LiBe⁶⁺ at a bond length of 0.8, lowest π state: a lower bound from the local energy, built term by term

An electron moves around two fixed nuclei on the z axis: A, of charge 4, at z = −0.4, and B, of charge 3, at z = 0.4. Its distances are a from A and b from B. E is the lowest level with angular momentum 1 about the z axis. In atomic units, without the constant Coulomb energy between A and B,
  H = −∇²/2 + V, with V = −4/a − 3/b.
A large variational calculation gives E ≈ −4.85914 (computed), and the continuum for this symmetry starts at 0. The task is to prove a lower bound without a basis set.

The configurations are |a − b| ≤ 0.8 ≤ a + b. Let c = (a² + b² − 0.64)/(2ab), the cosine of the angle between the directions to A and B. The lowest state is unique and has no nodes beyond those that its symmetry forces, so it is χ times a function of a and b, where χ = x + iy. As ∇²χ = 0, ∇²(χf) = χΔf, where Δf = ∇²f + 2∇χ·∇f/χ. Then
  |∇a|² = 1, |∇b|² = 1, ∇a·∇b = c, Δa = 4/a, Δb = 4/b.

The local energy of φ = χ exp(−S) is
  W = Hφ/φ = V + ΔS/2 − |∇S|²/2.
For any state ψ of this form, integration by parts gives ⟨ψ|H − W|ψ⟩ = ∫|∇ψ − ψ∇φ/φ|²/2 ≥ 0, so E ≥ inf W (Barta's inequality). Here S must be finite inside the region. It may have cusps, but no kink across a surface, which would add a delta function to W. W is concave in the coefficients of S, so optimizing them is a convex problem with one constraint for each configuration, and only a few constraints are active. Adding a multiple of f to S changes W at the rate Δf/2 − ∇S·∇f. It can raise the best bound by at most its coefficient times the sum of these rates, weighted by the active constraints' Lagrange multipliers. Limits are for ε → 0⁺. Where W diverges, the constraint is that its leading coefficient is not negative, and the rates are those of that coefficient. The rates use the printed coefficients. Multipliers and optimized values are only computed. The multipliers add up to 1, apart from those where W diverges, and negligible ones are left out. “Proved” means that W ≥ the bound, with its denominators cleared, was verified rigorously for all configurations by Bernstein subdivision. Proved bounds are rounded down, and the gaps and their percentages come from the bounds and E as printed.

Start with S = αa + βb, for which
  W = 2(α − 2)/a + (2β − 3)/b − α²/2 − β²/2 − αβc.
With β = 1.5 and α = 2, E ≥ −6.13 is proved, which leaves a gap of 1.3 to the computed E.
At the optimum, the active constraints are:
  (1) a = 1, b = 1.8 (on the axis, on the side of A): W = −α²/2 − αβ − β²/2 + 2α + 10β/9 − 17/3, multiplier 1
  (2) a = 0.8 + ε, b = ε (at B): εW → 2β − 3, multiplier 1.2
  (3) a = ε, b = 0.8 + ε (at A): εW → 2α − 4, multiplier 0.75
Constraint (1) lies on a = b − 0.8, where
  W = (2β − 3)/b − (α + β)²/2 + 10(α − 2)/(5b − 4).

Each new term comes from a scan of simple ones, with constants sized from the variational wave function. Every candidate in turn is added, with all the coefficients roughly optimized, and one is picked by how much of the gap it closes, with a penalty for a long Δf. The other candidates shown are sampled afterwards, favouring those that gain, but leaving out any that beat it or nearly tie. Pairs of the candidates shown are tried too, though some may be skipped. A pair is kept only if it looks clearly better than those tried that include the term picked and have no tiny coefficient. The search also tries dropping a term that it added earlier, or changing any constant in it. These tries are reported only when they are adopted.

Round 1. About 25 candidates are tried for a term γf, including these:
  f = (a − b)⁶, Δf = 24(a − b)⁵/a − 24(a − b)⁵/b + 60(1 − c)(a − b)⁴.
  f = (a − b)⁴, Δf = 16(a − b)³/a − 16(a − b)³/b + 24(1 − c)(a − b)².
  f = ln(3 + b²), Δf = 10/(3 + b²) − 4b²/(3 + b²)².
  f = (a − b)²/(0.5 + (a − b)²), Δf = 4(16 − 221a² + 442ab − 221b² − 50a⁴ + 200a³b − 300a²b² + 200ab³ − 50b⁴)/(25ab(1 + 2a² − 4ab + 2b²)³).
  f = ln(a + b), Δf = 4/(a(a + b)) + 4/(b(a + b)) − 2(1 + c)/(a + b)².
  f = ln(1 + b²), Δf = 10/(1 + b²) − 4b²/(1 + b²)².
One more from the sample is left out, because its weighted sum of rates is unreliable.
With all the coefficients optimized again:
  f | rates at (1), (2), (3) | weighted sum | best γ | bound
  (a − b)⁶ | −1.7, −3.9, −3.9 | −9.3 | −0.37 | −5.36
  (a − b)⁴ | −1.8, −4.1, −4.1 | −9.8 | −0.32 | −5.20
  ln(3 + b²) | −1.4, 0, 0 | −1.4 | no gain (meaning under about 1% of what is left to gain)
  (a − b)²/(0.5 + (a − b)²) | −0.55, −1.2, −1.2 | −2.9 | −0.37 | −5.37
  ln(a + b) | −1.6, 2.5, 2.5 | 3.3 | no gain
  ln(1 + b²) | −2.2, 0, 0 | −2.2 | no gain
Keep (a − b)⁴, so that S = αa + βb + γ(a − b)⁴.
With γ = −0.3, β = 1.26 and α = 1.8, E ≥ −5.21 is proved, which leaves a gap of 0.35.
At the optimum, the active constraints are:
  (1) a = 0.58, b = 1.12 (on the side of A): multiplier 0.54
  (2) a = 1.11, b = 0.58 (on the side of B): multiplier 0.46

Round 2. About 25 candidates are tried for a term δf, including these:
  f = ln(a + b).
  f = b²/(1 + b), Δf = 10/(1 + b) − 8b/(1 + b)² + 2b²/(1 + b)³.
  f = (a − b)⁵, Δf = 20(a − b)⁴/a − 20(a − b)⁴/b + 40(1 − c)(a − b)³.
  f = 1/(a + b), Δf = −4/(a(a + b)²) − 4/(b(a + b)²) + 4(1 + c)/(a + b)³.
  f = ln(0.3 + a), Δf = 4/(a(0.3 + a)) − 1/(0.3 + a)².
  f = 1/(a² + b²), Δf = −20/(a² + b²)² + 8a²/(a² + b²)³ + 8b²/(a² + b²)³ + 16abc/(a² + b²)³.
  f = (a − b)²/(0.5 + (a − b)²).
With all the coefficients optimized again:
  f | rates at (1), (2) | weighted sum | best δ | bound
  ln(a + b) | −0.64, −0.61 | −0.63 | −0.084 | −5.15
  b²/(1 + b) | −0.47, 0.76 | 0.096 | 0.13 | −5.19
  (a − b)⁵ | −0.24, 0.16 | −0.056 | no gain
  1/(a + b) | 0.73, 0.72 | 0.73 | 0.047 | −5.17
  ln(0.3 + a) | 0.12, −0.86 | −0.33 | −0.060 | −5.19
  1/(a² + b²) | 2.1, 2.2 | 2.1 | 0.026 | −5.15
  (a − b)²/(0.5 + (a − b)²) | −1.4, −1.7 | −1.5 | −0.15 | −4.98
Keep (a − b)²/(0.5 + (a − b)²), so that S = αa + βb + γ(a − b)⁴ + δ(a − b)²/(0.5 + (a − b)²).
With δ = −0.149, γ = −0.24, β = 1.2 and α = 1.75, E ≥ −4.982 is proved, which leaves a gap of 0.12.
At the optimum, the active constraints are:
  (1) a = 0.86, b = 0.88 (on the side of A): multiplier 0.46
  (2) a = 0.6, b = 1.13 (on the side of A): multiplier 0.34
  (3) a = 1.14, b = 0.58 (on the side of B): multiplier 0.2

Round 3. About 25 candidates are tried for a term ηf, including these:
  f = ln(1 + a), Δf = 4/(a(1 + a)) − 1/(1 + a)².
  f = (a − b)⁶.
  f = ln(3 + ab), Δf = 4a/(b(3 + ab)) + 4b/(a(3 + ab)) + 2c/(3 + ab) − a²/(3 + ab)² − b²/(3 + ab)² − 2abc/(3 + ab)².
  f = b²/(3 + b), Δf = 10/(3 + b) − 8b/(3 + b)² + 2b²/(3 + b)³.
With all the coefficients optimized again:
  f | rates at (1), (2), (3) | weighted sum | best η | bound
  ln(1 + a) | −0.21, 0.20, −0.50 | −0.13 | −0.31 | −4.954
  (a − b)⁶ | 0.0000020, 0.31, 0.17 | 0.14 | 0.19 | −4.957
  ln(3 + ab) | 0.056, 0.19, 0.24 | 0.14 | 0.53 | −4.910
  b²/(3 + b) | 0.18, −0.18, 0.45 | 0.11 | 0.33 | −4.955
Keep ln(3 + ab), so that S = αa + βb + γ(a − b)⁴ + δ(a − b)²/(0.5 + (a − b)²) + η ln(3 + ab).
With η = 0.53, δ = −0.123, γ = −0.2, β = 1.063 and α = 1.61, E ≥ −4.913 is proved, which leaves a gap of 0.054.
At the optimum, the active constraints are:
  (1) a = 1.52, b = 0.96 (on the side of B): multiplier 0.48
  (2) a = 0.61, b = 0.63 (on the side of A): multiplier 0.25
  (3) a = 0.42, b = 0.94 (on the side of A): multiplier 0.19
  (4) a = 0.94, b = 1.48 (on the side of A): multiplier 0.08

Round 4. Try other constants in the term (a − b)²/(0.5 + (a − b)²), written as (a − b)²/((a − b)² + k):
  k = 0.1: −5.032
  k = 0.2: −4.972
  k = 1: −4.888
  k = 3: −4.887
Keep k = 3, so that S = αa + βb + γ(a − b)⁴ + δ(a − b)²/(3 + (a − b)²) + η ln(3 + ab).
With η = 0.52, δ = −0.64, γ = −0.07, β = 1.06 and α = 1.61, E ≥ −4.888 is proved, which leaves a gap of 0.029.
At the optimum, the active constraints are:
  (1) a = 0.55, b = 0.83 (on the side of A): multiplier 0.54
  (2) a = 1.63, b = 0.97 (on the side of B): multiplier 0.46

Round 5. About 25 candidates are tried for a term ζf, including these:
  f = b²/(0.5 + b²), Δf = 4(5 + 2b²)/(1 + 2b²)³.
  f = (a − b)²/(0.5 + (a − b)²).
  f = ln(3 + b²).
  f = ln(a + b).
With all the coefficients optimized again:
  f | rates at (1), (2) | weighted sum | best ζ | bound
  b²/(0.5 + b²) | −0.071, −0.77 | −0.39 | −0.016 | −4.8811
  (a − b)²/(0.5 + (a − b)²) | 0.24, −0.69 | −0.19 | −0.015 | −4.8842
  ln(3 + b²) | 0.47, −0.27 | 0.13 | 0.045 | −4.8809
  ln(a + b) | 0.766, −1.23 | −0.15 | −0.060 | −4.8784
Keep ln(a + b), so that S = αa + βb + γ(a − b)⁴ + δ(a − b)²/(3 + (a − b)²) + η ln(3 + ab) + ζ ln(a + b).
With ζ = −0.06, η = 0.297, δ = −0.69, γ = −0.06, β = 1.148 and α = 1.691, E ≥ −4.8793 is proved, which leaves a gap of 0.020.
At the optimum, the active constraints are:
  (1) a = 0.6, b = 0.88 (on the side of A): multiplier 0.42
  (2) a = 1.55, b = 0.89 (on the side of B): multiplier 0.4
  (3) a = 0.77, b = 1.09 (on the side of A): multiplier 0.14
  (4) a = 0.275, b = 0.525 (between A and B, on the side of A): multiplier 0.04

Round 6. Try other constants in the term ln(3 + ab), written as ln(k + ab):
  k = 0.5: −4.8835
  k = 1: −4.8855
  k = 10: −4.8749
  k = 20: −4.8777
Keep k = 10, so that S = αa + βb + γ(a − b)⁴ + δ(a − b)²/(3 + (a − b)²) + η ln(10 + ab) + ζ ln(a + b).
With ζ = −0.086, η = 0.39, δ = −0.72, γ = −0.06, β = 1.2 and α = 1.746, E ≥ −4.8757 is proved, which leaves a gap of 0.017.
At the optimum, the active constraints are:
  (1) a = 0.7, b = 0.98 (on the side of A): multiplier 0.63
  (2) a = 1.2, b = 0.55 (on the side of B): multiplier 0.18
  (3) a = 2.47, b = 1.78 (on the side of B): multiplier 0.15
  (4) a = 0.26, b = 0.54 (between A and B, on the side of A): multiplier 0.04

Round 7. About 20 candidates are tried for a term κf, including these:
  f = (a − b)²/(0.5 + (a − b)²).
  f = ln(1 + a).
  f = 1/(a² + b²).
  f = (a − b)⁵.
  f = ln(3 + a), Δf = 4/(a(3 + a)) − 1/(3 + a)².
  f = b²/(0.5 + b²).
With all the coefficients optimized again:
  f | rates at (1), (2), (3), (4) | weighted sum | best κ | bound
  (a − b)²/(0.5 + (a − b)²) | 0.16, −1.7, −0.24, 0.78 | −0.21 | −0.010 | −4.8734
  ln(1 + a) | 0.050, −0.56, −0.67, 5.1 | 0.034 | no gain
  1/(a² + b²) | 1.9, 1.9, 0.27, −74 | −1.4 | no gain
  (a − b)⁵ | −0.16, −0.84, −0.23, −0.81 | −0.32 | −0.019 | −4.8704
  ln(3 + a) | 0.066, −0.27, −0.42, 2.1 | 0.014 | 0.019 | −4.8747
  b²/(0.5 + b²) | −0.43, 0.42, −0.34, 3.5 | −0.11 | −0.0060 | −4.8746
Keep (a − b)⁵, so that S = αa + βb + γ(a − b)⁴ + δ(a − b)²/(3 + (a − b)²) + η ln(10 + ab) + ζ ln(a + b) + κ(a − b)⁵.
With κ = −0.02, ζ = −0.086, η = 0.396, δ = −0.7, γ = −0.06, β = 1.2 and α = 1.7414, E ≥ −4.8707 is proved, which leaves a gap of 0.012.

So far, S = 1.7414a + 1.2b − 0.06(a − b)⁴ − 0.7(a − b)²/(3 + (a − b)²) + 0.396 ln(10 + ab) − 0.086 ln(a + b) − 0.02(a − b)⁵
gives E ≥ −4.8707. The gap is 0.91% of the first one, and 0.24% of the binding energy. Optimized, all the terms give −4.8704, and leaving out one that was added earlier would give:
  without (a − b)⁴: −4.931
  without (a − b)²/(3 + (a − b)²): −5.13
  without ln(10 + ab): −4.882
  without ln(a + b): −4.891

The search went further. Those steps are left out, as each gained little or was not proved, but they did lead to a better bound. The best one proved is E ≥ −4.8692, which leaves a gap of 0.010, and comes from
  S = 1.7425a + 1.2015b − 0.063(a − b)⁴ − 0.698(a − b)²/(3 + (a − b)²) + 0.39 ln(10 + ab) − 0.087 ln(a + b) − 0.02(a − b)⁵ − 0.0007(a − b)²/(0.1 + (a − b)²).